Intermediate Hamiltonians for the Lorentzian-screened Coulomb potential

In the continuum in three dimensions, H = −½∇² + V(r) in atomic units, with V(r) = −1/(r(1 + 0.5r²)). Bound the lowest level E with ℓ = 0, by splitting off a solvable Coulomb Hamiltonian H₀ and projecting the rest on N functions. Errors, in brackets, are relative to the binding energy.

Bounds are rounded outwards (lower ones down, upper ones up), and the Sturmians' κ and Z in the safe direction. Errors come from the printed numbers.

Write H = H₀ + W with W > 0. By Cauchy–Schwarz, W ≥ Σ|i⟩(B⁻¹)ᵢⱼ⟨j| for any N functions, where Bᵢⱼ = ⟨i|1/W|j⟩. Bazley takes H₀'s lowest eigenstates, so the levels are bounded below by those of an N×N matrix, but capped at the first level of H₀ that is left out. Ritz's upper bound uses ⟨i|W|j⟩ in place of B⁻¹. Integrals and eigenvalues are enclosed in interval arithmetic, and errors are measured from the middle of a validated node count's interval. The tables give that matrix's lowest eigenvalue, the cap, and the resulting bounds.

For ℓ = 0, −0.1962625 < E < −0.1962624. The base potential −1.05/r leaves W = (1.05 − 2/(2 + r²))/r. H₀'s levels begin −0.55125, −441/3200 and −49/800, and its first two reduced radial functions are r e^(−21r/20) and (1 − 21r/40)r e^(−21r/40). In the first, ⟨1/W⟩ ≈ 2.838187, whose inverse 0.352338 replaces ⟨W⟩ ≈ 0.357140. For N = 2, with normalized functions, B ≈ [[2.83819, −0.248128], [−0.248128, 5.86909]] and B⁻¹ ≈ [[0.353644, 0.0149510], [0.0149510, 0.171016]].
N | matrix's lowest | cap | lower | Ritz
1 | −0.19891 | −441/3200 | −0.1990 (1.4%) | −0.1941 (1.1%)
2 | −0.19857 | −49/800 | −0.1986 (1.2%) | −0.19576 (0.26%)
3 | −0.19850 | −441/12800 | −0.1985 (1.1%) | −0.19589 (0.19%)
4 | −0.19847 | −0.02205 | −0.1985 (1.1%) | −0.19593 (0.17%)
6 | −0.19845 | −9/800 | −0.1985 (1.1%) | −0.19595 (0.16%)

Bound Coulomb states are not complete, but the Sturmians Sₙ, which are r e^(−κr) times Laguerre polynomials orthonormal in the weight 1/r, are. With a base −Z/r, they make H₀ + ½κ² diagonal, with entries κ(n + 1) − Z for n = 0, 1, …. Projecting W on Sₙ/r then proves E ≥ −½κ² if that diagonal plus B⁻¹ is positive, and no omitted entry is negative. Any Z ≥ 1 keeps W positive, and Z is taken about as large as the omitted entries allow. The Ritz column uses its own κ, at which −½κ² is its result. For N = 1, κ = 0.66 and Z = 1.31 give the entries −0.65 and 0.01, and B⁻¹ ≈ 0.650460 lifts the first to 0.00046. For N = 2, κ = 0.6303 and Z = 1.88 give the entries −1.2497, −0.6194 and 0.0109. Then B ≈ [[0.777969, 0.141872], [0.141872, 0.707669]], and the sum [[0.0844751, −0.267473], [−0.267473, 0.847312]] has determinant 0.000035.
N | κ | Z | lower | Sturmian Ritz | time
1 | 0.66 | 1.31 | −0.218 (11%) | none found | 50 ms
2 | 0.6303 | 1.88 | −0.1987 (1.2%) | −0.172 (12%) | 0.3 s
3 | 0.627 | 2.5 | −0.19657 (0.16%) | −0.1919 (2.2%) | 0.4 s
4 | 0.62665 | 3.1 | −0.196346 (0.043%) | −0.19556 (0.36%) | 0.6 s
6 | 0.62656 | 4.3 | −0.196289 (0.014%) | −0.196214 (0.025%) | 1.0 s
From below, three Sturmians beat the best result with six bound states.